Onsager's bound for 34 ions in an anisotropic harmonic trap

34 classical point ions move in three dimensions: 30 of kind A (charge q = 1), 2 of kind B (charge q = 3) and 2 of kind C (charge q = 13). A pair at distance r has the energy qq′/r, and the trap gives each particle q(x² + 2y² + 2z²)/2. Enclose the lowest energy E₀.

Bounds are rounded outwards (lower ones down, upper ones up), and the balanced spring constants down. Gaps come from the printed bounds.

Onsager's idea is to smear each charge over a ball of radius a. By Newton's theorem that can only lower the repulsions, and it adds the self-energy 3q²/(5a). The result is a charged fluid, whose energy is convex in its density, so it can't lie below the fluid's equilibrium.

The fluid. A uniform ellipsoid with charge Q = 62 cancels the trap if its semi-axes have the product 3Q/5 = 186/5 and its depolarizing factors are 1/5, 2/5 and 2/5. The semi-axes X, Y, Z = 4.8444, 2.7711, 2.7711 balance spring constants of 0.99999, 1.99999, 1.99999, just below the true ones, which keeps the bound valid. Its energy is 0.9Q² R_F(X², Y², Z²) = 3459.6 × 0.291312 ≈ 1007.82, with Carlson's elliptic integral.

Smearing also raises a particle's trap energy by (1/2)qa². The two costs are least at a³ = (3/5)q, when the ball has the fluid's density, and then total 0.9q²/a. The table uses the unrounded a.
kind | a | cost each | cost in all
A | 0.8434 | 1.06707 | 32.01
B | 1.2164 | 6.65877 | 13.32
C | 1.9832 | 76.69452 | 153.39
Subtracting 198.72 gives E₀ ≥ 809.10.

The best of 300 numerical descents gives 809.10 ≤ E₀ ≤ 810.63. Smearing adds 26.50 to each of its second moments Σqx², which the table compares with the fluid's.
axis | fluid's edge | farthest particle | fluid's moment | crystal's | smeared crystal's
x | 4.84 | 2.91 | 291.0 | 268.1 | 294.6
y | 2.77 | 2.11 | 95.22 | 67.34 | 93.84
z | 2.77 | 2.19 | 95.22 | 68.84 | 95.34

Overlapping balls account for 15.6% of the gap (uncertified, from unrounded values): 63 AA pairs within 1.69, the closest at 1.23 (4.0%); 22 AB pairs within 2.06, the closest at 1.65 (2.3%) and 21 AC pairs within 2.83, the closest at 2.34 (9.3%). The rest is the smeared crystal's energy above the fluid's. Relative to the correlation energy, 197.2, by which the crystal undercuts the 1007.82 of the fluid, the gap is 0.78%. Other shapes, each at its best size, do no better:
smearing | lower bound | gap
hollow spheres | 799.1 | 5.8%
Gaussian clouds | 802.36 | 4.2%
balls of one radius, 1.552 | 783.9 | 14%

By the virial theorem the trap holds a third of E₀, so in any ground state its energy is between 269.70 and 270.21.